Bounding an observable with 2-RDM conditions: the π electrons of the molecule CC=CC(C)=N

The molecule C₅H₉N (SMILES CC=CC(C)=N, with its heavy atoms numbered from the left). Bond lengths in Å: C2–C3 1.33; C4–N 1.27. We keep 4 electrons in 4 localized RHF/6-31G orbitals, and freeze the other 42. Filled in the mean field: 1 = π(C4–N), 2 = π(C2–C3). Empty: 3 = π*(C2–C3), 4 = π*(C4–N).

H = Σ h_pq E_pq + ½ Σ (pq|rs)(E_pq E_rs − δ_qr E_ps), where E_pq = a_p†a_q + b_p†b_q, and a and b annihilate up and down electrons. Our bounds are for this finite model, defined by these rounded integrals, with h_pq = h_qp, (pq|rs) = (qp|rs) = (rs|pq) and all others zero. All energies are in millihartree.
h11 = −1374, h22 = −1281, h33 = −933, h44 = −1028, h12 = −68, h13 = −6, h14 = −8, h23 = 70, h24 = −21, h34 = 61
(11|11) = 497, (11|22) = 230, (11|33) = 221, (11|44) = 488, (22|22) = 442, (22|33) = 454, (22|44) = 256, (33|33) = 501, (33|44) = 244, (44|44) = 531
(12|12) = 7, (13|13) = 8, (14|14) = 146, (23|23) = 132, (24|24) = 17, (34|34) = 9
(11|12) = 13, (11|13) = 33, (11|14) = −52, (11|23) = −25, (11|24) = 40, (11|34) = −12, (22|12) = −6, (22|13) = −22, (22|14) = 33, (22|23) = −17, (22|24) = −37, (22|34) = 21, (33|12) = −13, (33|13) = −29, (33|14) = 27, (33|23) = 21, (33|24) = −41, (33|34) = 18, (44|12) = 23, (44|13) = 29, (44|14) = 9, (44|23) = −42, (44|24) = 45, (44|34) = −3
(12|13) = 2, (12|14) = 21, (12|23) = −16, (12|24) = 7, (12|34) = 3, (13|14) = −14, (13|23) = −12, (13|24) = 7, (13|34) = −2, (14|23) = −15, (14|24) = 6, (14|34) = 19, (23|24) = 3, (23|34) = −24, (24|34) = −6

We want two-sided bounds on A = S3·S4, the spin correlation of π*(C2–C3) and π*(C4–N), in the lowest singlet. Which conditions matter for it? The variational 2-RDM (two-electron reduced density matrix) lower bound, or bootstrap, is a semidefinite program. Its unknowns are the one- and two-body moments (expectation values), and it minimizes ⟨H⟩ under conditions that the true state meets. The moments that it finds, the minimizer, need not be those of any state. They can be taken real, and averaged over spin rotations. We start with the sum rules ⟨N⟩ = 4, ⟨E_pq N⟩ = 4⟨E_pq⟩ and ⟨S²⟩ = 0, and with ⟨O†O⟩ ≥ 0 for every O that removes two electrons (the P condition), adds two (Q) or moves one (G). To bound A, we minimize ⟨A⟩ or ⟨−A⟩ instead, with the ceiling ⟨H⟩ ≤ −3520.50, which is just above the energy of the trial state. At each step we try further conditions, going on to larger ones, up to a limit, if none gains much. We shortlist them by their results, and from that list keep the cheapest that narrows the range at least half as much as the best. Tables also give the gain in the energy bound.

For orbital 1, say, α1 = a1†a1, β1 = b1†b1, α1′ = 1 − α1, n1 = E11, m1 = 2 − n1, and S1 is its spin. A configuration lists the number of electrons in each orbital. We compare with a trial state, here the lowest singlet eigenvector, at −3520.508. Its main configurations, with their weights rounded down, are 2200 92.3%, 2020 3.2%, 0202 3.2%, 0211 0.27%, 1111 0.21%, 1120 0.20%. Numbers are computed in floating point unless they are called proved. Proved bounds are rounded outwards. Unproved energies and gains can be off by 1 in their last digit, as we round them so that they add up. Working uses the printed numbers, an expectation value given without working uses the unrounded moments, and a 0 may be a small number rounded.

The trial state has ⟨A⟩ = −0.00236. Adding λA to H, made Hermitian, would change its energy by λ⟨A⟩ − ½χλ² to second order, with χ = 0.00575 per hartree. So actual states with a small extra energy g can shift ⟨A⟩ by about √(2χg). P, Q and G bound the energy by −3521.844, which is g = 1.344 below the ceiling, and that suggests a range of ±0.00393. Diagonalizing H + λA for all λ shows that actual singlet states within that g shift it by −0.00556 and +0.00267 at most.

Step 1. The range is −0.00910 to 0.00143, a width of 0.01053. We always look at the end that is further from the trial state's value. Here that is the lower end, the minimizer of ⟨A⟩. We show a few of the moments, rounded, in units of 10⁻⁴. We mostly pick ones that differ a lot from the trial state's, or that A or a test below depends on.
moment | meaning | trial state | minimizer
m1n3 | holes in π(C4–N) times electrons in π*(C2–C3) | 175 | 457
S3·S4 | spin correlation of π*(C2–C3) and π*(C4–N) | −24 | −91
E43 | an electron from π*(C2–C3) to π*(C4–N) | −209 | −318
E41² | a pair from π(C4–N) to π*(C4–N) | −3579 | −3686
E43m1 | an electron from π*(C2–C3) to π*(C4–N), times holes in π(C4–N) | −302 | −476
E21E43 | electrons from π(C4–N) to π(C2–C3) and from π*(C2–C3) to π*(C4–N) | −237 | −497
E31E41 | electrons from π(C4–N) to π*(C2–C3) and from π(C4–N) to π*(C4–N) | 704 | 1068
Against the trial state, the minimizer changes the terms of H that move no electrons by +8.40. Among the others, it saves most on moving an electron from π*(C2–C3) to π*(C4–N) (−1.99), then a pair from π(C4–N) to π*(C4–N) (−1.56), then two electrons from π(C4–N) and π(C2–C3) to π*(C2–C3) and π*(C4–N) (−1.33).
With K = n3 + n4 electrons excited, ⟨K(K − 1)⟩/⟨K⟩ would be 1 for double excitations alone. It is 1.05 in the trial state and 1.25 in the minimizer, whose excitations come in larger bunches.

In the first two steps we search separately for broken equations ⟨[H, E_pq]⟩ = 0, and may reserve a numbered test for one of them, even if other kinds of test promise more. To find the other numbered tests, we scan thousands of simple inequalities at the minimizer, and pick a few that it breaks, favouring short ones with a large estimated gain.

(1) An eigenstate's energy doesn't change to first order when π*(C4–N) is rotated into π*(C2–C3), so ⟨[H, E34]⟩ = 0. We write out the commutator's largest terms, with the moments as plain numbers, and add the others last.
⟨[H, E34]⟩ = ⟨−138 E31E41 + 267 E43m1 − 90 n3 + 90 n4 − 269 E43n4 − 14 E41² − 138 E41E13 + …⟩ = −138(0.1068) + 267(−0.0476) − 90(0.0887) + 90(0.0864) − 269(−0.0217) − 14(−0.3686) − 138(−0.0228) + 10.16 ≈ −3.35, which is impossible.

Erdahl's T2 condition is ⟨O†O + OO†⟩ ≥ 0 for any sum O of products of a creator followed by two annihilators. The three-body terms cancel.
(2) This tests the amplitude for moving two electrons from π(C4–N) and π*(C2–C3) to π(C2–C3) and π*(C4–N) with the T2 operators u = b3†a3a4, v = b2†a1a2 and w = b2†a1a3, writing (u,v) for ⟨u†v + vu†⟩.
(u,u) = ⟨α3β3′α4 + α3′β3α4′⟩ = ⟨β3 − α3β3 + α3α4 − β3α4⟩ = 444 − 376 + 57 − 118 = 7
(v,v) = ⟨α1α2β2′ + α1′α2′β2⟩ = ⟨β2′ + α1′α2′ − α1′β2′ − α2′β2′⟩ = 404 + 57 − 95 − 363 = 3
(w,w) = ⟨α1β2′α3 + α1′β2α3′⟩ = ⟨α1′ − α1′β2′ − α1′α3 + β2′α3⟩ = 471 − 95 − 118 + 384 = 642
(u,v) = 0
(u,w) = ⟨a4†b2†b3a1⟩ = −131
(v,w) = ⟨−a3†a2α1′ + a3†a2β2′⟩ = −28 + (−35) = −63
For O = 5u + 3v + w, (O,O) = 25(7) + 9(3) + 642 + 30(0) + 10(−131) + 6(−63) = −844, which is impossible. The trial state gives 122.

T1 is like T2, but for products of three annihilators. Braces limit O to some orbitals. Doublet or quartet limits O to that spin. The Brillouin conditions are ⟨[H, E_pq]⟩ = 0, which holds in any eigenstate. The stability condition is ⟨[O†, [H, O]]⟩ ≥ 0 for every combination O of the E_pq, which keeps N and S and so can't lower the energy.
A condition's cost is its number of Lagrange multipliers: one for an equation or inequality, and r(r + 1)/2 for each spin block with r rows, which makes 424 for P, Q and G.
To search for good orbitals for a type of condition, we estimate the gains of many choices for the end that we look at, solve with up to three of the most promising, and list the best for that end. Other candidates may just take the orbitals of a numbered test. In all we solve with 10 conditions, and list 6.
condition | cost | energy gain | least ⟨A⟩ | greatest ⟨A⟩ | width
(2) alone | 1 | 0.414 | −0.00681 | 0.00131 | 0.00812
(1) alone | 1 | 0.000 | −0.00891 | 0.00140 | 0.01031
T1 on {1,2} | 3 | 0.000 | −0.00910 | 0.00143 | 0.01053
Brillouin conditions | 6 | 0.000 | −0.00887 | 0.00138 | 0.01025
quartet T2 on {1,2,4} | 45 | 0.140 | −0.00806 | 0.00063 | 0.00869
stability condition | 136 | 0.000 | −0.00910 | 0.00143 | 0.01053
The Brillouin conditions close 0% of the energy gap, and 3% of the range. We keep (2) alone.

Step 2. We look at the lower end, the minimizer of ⟨A⟩.
moment | meaning | trial state | minimizer
m1n3 | holes in π(C4–N) times electrons in π*(C2–C3) | 175 | 378
m1n4 | holes in π(C4–N) times electrons in π*(C4–N) | 1430 | 1596
m2n4 | holes in π(C2–C3) times electrons in π*(C4–N) | 83 | 219
S3·S4 | spin correlation of π*(C2–C3) and π*(C4–N) | −24 | −68
E43 | an electron from π*(C2–C3) to π*(C4–N) | −209 | −322

(3) This tests the amplitude for moving two electrons from π(C4–N) and π*(C2–C3) to π(C2–C3) and π*(C4–N) with the T1 operators u = a1a2b4, v = b1a2a4 and w = a1b1a3.
(u,u) = ⟨α1α2β4 + α1′α2′β4′⟩ = ⟨β4 + α1′α2′ − α1′β4 − α2′β4⟩ = 415 + 43 − 399 − 50 = 9
(v,v) = ⟨β1α2α4 + β1′α2′α4′⟩ = ⟨α4 + β1′α2′ − β1′α4 − α2′α4⟩ = 415 + 64 − 399 − 59 = 21
(w,w) = ⟨α1β1α3 + α1′β1′α3′⟩ = ⟨α3 + α1′β1′ − α1′α3 − β1′α3⟩ = 437 + 417 − 106 − 83 = 665
(u,v) = ⟨−a1†b4†b1a4⟩ = −1
(u,w) = ⟨−a2†b4†b1a3⟩ = 103
(v,w) = ⟨−a2†a4†a3a1⟩ = 70
For O = 5u + 3v − w, (O,O) = 25(9) + 9(21) + 665 + 30(−1) − 10(103) − 6(70) = −401, which is impossible. The trial state gives 247.

Three sets in braces give the orbitals for each of O's three factors. We can ask that a few orbitals have a positive reduced density matrix, with only the electron numbers and spins that the other orbitals can complete. Its higher moments are new unknowns, shared with any other condition on those orbitals. A triangle inequality says that the probabilities of an occupation pattern on three spin orbitals and of its opposite have a nonnegative sum.
We solve with 10 conditions, and list 6.
condition | cost | energy gain | least ⟨A⟩ | greatest ⟨A⟩ | width
Brillouin conditions | 6 | 0.015 | −0.00649 | 0.00124 | 0.00773
(3) with any coefficients | 6 | 0.087 | −0.00633 | 0.00116 | 0.00749
quartet T2 on {2,3,4}†{2}{1,4} | 21 | 0.121 | −0.00617 | 0.00112 | 0.00729
(3) for every choice of orbitals | 24 | 0.063 | −0.00634 | 0.00115 | 0.00749
density matrix of {1,2,4} | 78 | 0.403 | −0.00533 | 0.00008 | 0.00541
all triangle inequalities | 112 | 0.000 | −0.00681 | 0.00131 | 0.00812
We keep the density matrix of {1,2,4}.

Step 3. We look at the lower end, the minimizer of ⟨A⟩. The unit is now 10⁻⁵.
moment | meaning | trial state | minimizer
m1 | holes in π(C4–N) | 7842 | 8763
m2n3 | holes in π(C2–C3) times electrons in π*(C2–C3) | 14300 | 14867
m2n4 | holes in π(C2–C3) times electrons in π*(C4–N) | 835 | 1468
S3·S4 | spin correlation of π*(C2–C3) and π*(C4–N) | −236 | −533
E43 | an electron from π*(C2–C3) to π*(C4–N) | −2089 | −3074

(4) This tests the amplitude for moving two electrons from π(C4–N) and π*(C2–C3) to π(C2–C3) and π*(C4–N) with the T1 operators u = b2a3a4, v = a1a2b3 and w = a1a3b3.
(u,u) = ⟨β2α3α4 + β2′α3′α4′⟩ = ⟨β2′ − β2′α3 − β2′α4 + α3α4⟩ = 3896 − 3710 − 294 + 267 = 159
(v,v) = ⟨α1α2β3 + α1′α2′β3′⟩ = ⟨β3 + α1′α2′ − α1′β3 − α2′β3⟩ = 4238 + 267 − 637 − 3710 = 158
(w,w) = ⟨α1α3β3 + α1′α3′β3′⟩ = ⟨α1′ − α1′α3 − α1′β3 + α3β3⟩ = 4382 − 782 − 637 + 3725 = 6688
(u,v) = 0
(u,w) = ⟨−a4†b2†b3a1⟩ = 895
(v,w) = ⟨−a3†a2α1′ + a3†a2β3⟩ = −93 + (−519) = −612
For O = 10u − 7v − 2w, (O,O) = 100(159) + 49(158) + 4(6688) − 140(0) − 40(895) + 28(−612) = −2542, which is impossible. The trial state gives 5694.

T2′ extends T2 by letting each of its two squares add its own single annihilators, on any of the same orbitals, to O.
We solve with 13 conditions, and list 7.
condition | cost | energy gain | least ⟨A⟩ | greatest ⟨A⟩ | width
(4) alone | 1 | 0.001 | −0.00520 | 0.00008 | 0.00528
Brillouin conditions | 6 | 0.007 | −0.00522 | 0.00001 | 0.00523
quartet T2 on {1,2,3,4}†{2,4}{3,4} | 78 | 0.358 | −0.00387 | −0.00090 | 0.00297
density matrix of {1,3,4} | 78 | 0.236 | −0.00477 | −0.00093 | 0.00384
T2′ on {1,2} | 81 | 0.000 | −0.00533 | 0.00008 | 0.00541
all triangle inequalities | 112 | 0.000 | −0.00533 | 0.00008 | 0.00541
stability condition | 136 | 0.000 | −0.00533 | 0.00008 | 0.00541
We keep quartet T2 on {1,2,3,4}†{2,4}{3,4}.

For comparison, we add whole conditions to P, Q and G in place of ours.
condition | cost | energy gap | width | width with the Brillouin conditions too
all of T1 | 220 | 0.025 | 0.00124 | 0.00118
all of T2′ | 2928 | 0.000 | 0.00059 | 0.00057

For the conditions that we kept, the Lagrange multipliers write A and −A as constants plus terms with nonnegative expectation values (sum-of-squares certificates, too long to print). Rounding them and the trial state, checking in exact arithmetic and rounding the result outwards proves −0.00388 ≤ ⟨A⟩ ≤ −0.00089.